Weighted clusters for the spin-1 bilinear-biquadratic model on the spinel lattice, J = (1, 1), b = −0.5

Spins 1 sit on the infinite spinel lattice (a pyrochlore lattice coupled to a diamond lattice's sites). Its 3D cell has six sites (A1 to A4, B1, B2), and A2(0,0,1) is A2 shifted by (0,0,1) cells. Each cell's 36 bonds form two symmetry classes:
class 1, J₁ = 1: A1–A2, A1–A2(0,0,1), A1–A3, A1–A3(−1,0,0), A1–A4, A1–A4(0,−1,0), A2–A3, A2–A3(−1,0,−1), A2–A4, A2–A4(0,−1,−1), A3–A4, A3–A4(1,−1,0) (between octahedral sites, making a connected net)
class 2, J₂ = 1: A1–B1(−1,0,0), A1–B1(0,−1,0), A1–B1(0,0,1), A1–B2, A1–B2(−1,1,0), A1–B2(−1,0,−1), A2–B1, A2–B1(−1,0,0), A2–B1(0,−1,0), A2–B2(0,0,−1), A2–B2(−1,0,−1), A2–B2(−1,1,−1), A3–B1, A3–B1(0,−1,0), A3–B1(0,0,1), A3–B2, A3–B2(0,1,0), A3–B2(0,0,−1), A4–B1, A4–B1(−1,0,0), A4–B1(0,0,1), A4–B2(0,1,0), A4–B2(−1,1,0), A4–B2(−1,1,−1) (between octahedral and tetrahedral sites, making a connected net)
H = Σ J [Sᵢ·Sⱼ + b (Sᵢ·Sⱼ)²] counts each bond once, with b = −0.5 and ħ = 1. Bound the ground-state energy per site, e.

Bounds are rounded outwards (lower ones down, upper ones up), and a tiny safety margin can shift even round values. Gaps and percentages come from the printed numbers.

Let c₁, c₂ be the means of ⟨S·S⟩ over each class and q₁, q₂ those of ⟨(S·S)²⟩ over each class. Then e = 2c₁ + 4c₂ − q₁ − 2q₂. One bond has S·S = −2, −1, 1 at total spin 0, 1, 2, with levels −4, −1.5, 0.5. Term by term, e ≥ −6 × 4 = −24.0000.

Any state bounds e from above. These repeat a unit along the given cell vectors, perhaps with commuting or disjoint gates on top, so that interval arithmetic can evaluate them on the infinite lattice.
optimized unit | repeated by | e ≤
24 unentangled spins | (1,0,0) (1,−1,1) (0,2,2) | −7.1407
one 10-site and one 8-site cluster | (1,1,3) (1,0,0) (0,1,0) | −7.4211
one 10-site and one 8-site cluster joined by six 3-site gates | (1,0,0) (1,−2,1) (0,1,1) | −7.5588

For Anderson's cluster bound, spread one cell's total couplings, 12 for c₁, 24 for c₂, −6 for q₁ and −12 for q₂, over the matching terms in a cluster, to make an operator W. Averaged over its symmetry copies, ⟨W⟩ = 6e in the ground state, so e ≥ λ/6 for its lowest eigenvalue λ. The weights can be tuned, and other terms added with weights that cancel over equivalent places, since neither changes that average. These are six of 50 clusters tried with tuned weights, each the best trade-off of bound and simplicity in its size range, except V, picked as a weaker contrast:
I, B1 with two of its twelve neighbours: B1, A2, A4
II, B1 with four of its twelve neighbours: B1, A1(1,0,0), A2(1,0,0), A4(1,0,0), A3
III, a tetrahedron with three of its 25 neighbours: A1, A2, A4, B1(−1,0,0), A3(−1,0,0), A3(−1,1,0), A3(−1,0,−1)
IV, a tetrahedron with four of its 25 neighbours: A1, A2, A4, B1(−1,0,0), A3, A3(−1,0,0), A3(−1,1,0), A3(−1,0,−1)
V, a class-1 tetrahedron with four of its 22 neighbours: A1, A2, A3, A4, B1, B1(−1,0,0), B1(0,−1,0), B1(0,0,1)
VI, a tetrahedron with six of its 25 neighbours: A1, A2, A4, B1(−1,0,0), B2(−1,1,0), B2(−1,0,−1), B2(−1,1,−1), A3(−1,0,0), A3(−1,1,0), A3(−1,0,−1)

The table has certified lower bounds on e, with the number of free weights in brackets. The gap is from a row's best bound to the best trial state's energy, relative to 3.5588, that state's depth below the infinite-temperature energy −4.
cluster | sites | bonds by class | equal weights | tuned weights | added pair terms | added four-site terms | gap | seconds
I | 3 | 1+2 | −12.0001 | none free | none free | not run | 125% | <0.1
II | 5 | 4+4 | −11.1506 | −10.2996 (8) | none free | −10.2985 (9) | 77% | 0.2
III | 7 | 6+6 | −10.0587 | −9.5531 (4) | none free | none free | 56% | 0.4
IV | 8 | 9+6 | −10.2257 | −9.4988 (6) | none free | none free | 55% | 0.9
V | 8 | 6+12 | −9.8309 | none free | none free | none free | 64% | 0.1
VI | 10 | 6+18 | −10.2641 | −9.3935 (8) | none free | not run | 52% | 30
On VI, tuned weights close 32% of the gap from −10.2641 and added pair terms none. The 7 sites of III beat the 8 of V by 0.2778.

Number the sites of VI from 1 to 10. Each row's terms share its weight evenly.
for | terms | equal weight | mean in a ground state of that W | tuned weight
c₁ | 1–2, 1–3, 2–3 | 6 | −0.579 | 9.6
c₁ | 1–8, 2–10, 3–9 | 6 | 0.009 | 2.4
c₂ | 1–4, 2–4, 3–4 | 4 | −0.374 | 22
c₂ | 1–5, 1–6, 2–6, 2–7, 3–5, 3–7 | 8 | −0.482 | 3.1
c₂ | 4–8, 4–9, 4–10 | 4 | −1.063 | −5.3
c₂ | 5–8, 5–9, 6–8, 6–10, 7–9, 7–10 | 8 | −1.132 | 4.2
q₁ | 1–2, 1–3, 2–3 | −3 | 2.452 | −3.2
q₁ | 1–8, 2–10, 3–9 | −3 | 1.729 | −2.8
q₂ | 1–4, 2–4, 3–4 | −2 | 1.920 | 1.3
q₂ | 1–5, 1–6, 2–6, 2–7, 3–5, 3–7 | −4 | 2.073 | −4
q₂ | 4–8, 4–9, 4–10 | −2 | 2.355 | −11.4
q₂ | 5–8, 5–9, 6–8, 6–10, 7–9, 7–10 | −4 | 2.529 | 2.1
Equal weights let c₂ be −1.132 on 5–8 but −0.374 on the equivalent 1–4. Tuning gives these two terms the weights 0.70 and 7.3, and both means become −0.573 in a mixture of the tuned W's lowest states. For total Sᶻ = 0, 1, 2, 3, 4, W's lowest levels are −56.3613, −56.3613, −56.3613, −54.9718, −54.1898, and no other sector goes below the least of them. With these rounded weights, interval Cholesky factorization proves W ≥ −56.3613, so e ≥ −9.3936. The table's −9.3935 comes from a separate certificate, with the weights tuned to seven decimals.

The best lower bound is the table's entry for VI with tuned weights, whose certificate isn't printed. So −9.3935 ≤ e ≤ −7.5588, which is 0.4181 to 2.2528 below the unentangled state's −7.1407.
uncertified mean | optimum of cluster VI | best trial state | difference × coefficient in e
c₁ | −0.3235 | 0.2886 | 1.2242
c₂ | −0.5731 | −0.6662 | −0.3724
q₁ | 2.1029 | 1.6057 | 0.4972
q₂ | 2.1757 | 1.9329 | 0.4856
The last column adds up to 1.8346, which differs from cluster VI's gap of 1.8347 owing to rounding.

Retuning cluster IV, without added terms, at other values of b gives these bounds, beside its uncertified means:
b | e ≥ | c₁ | c₂ | q₁ | q₂
−1.1 | −17.6427 | −0.42 | −0.41 | 2.31 | 2.29
−0.9 | −14.8951 | −0.44 | −0.42 | 2.30 | 2.27
−0.7 | −12.1719 | −0.45 | −0.45 | 2.26 | 2.25
−0.3 | −6.9350 | −0.42 | −0.60 | 2.04 | 2.06
−0.1 | −4.6158 | −0.37 | −0.70 | 1.67 | 1.82
0.3 | −0.8504 | −0.39 | −0.66 | 1.31 | 1.47
Used as a trial state at another b, the original ground state has energy e + (2q₁ + 4q₂)(b + 0.5), which can't be below that row's bound. Since e ≤ −7.5588, b = 0.3 gives 2q₁ + 4q₂ ≥ (−0.8504 + 7.5588)/0.8 ≥ 8.385 and b = −1.1 gives 2q₁ + 4q₂ ≤ (−17.6427 + 7.5588)/(−0.6) ≤ 16.807.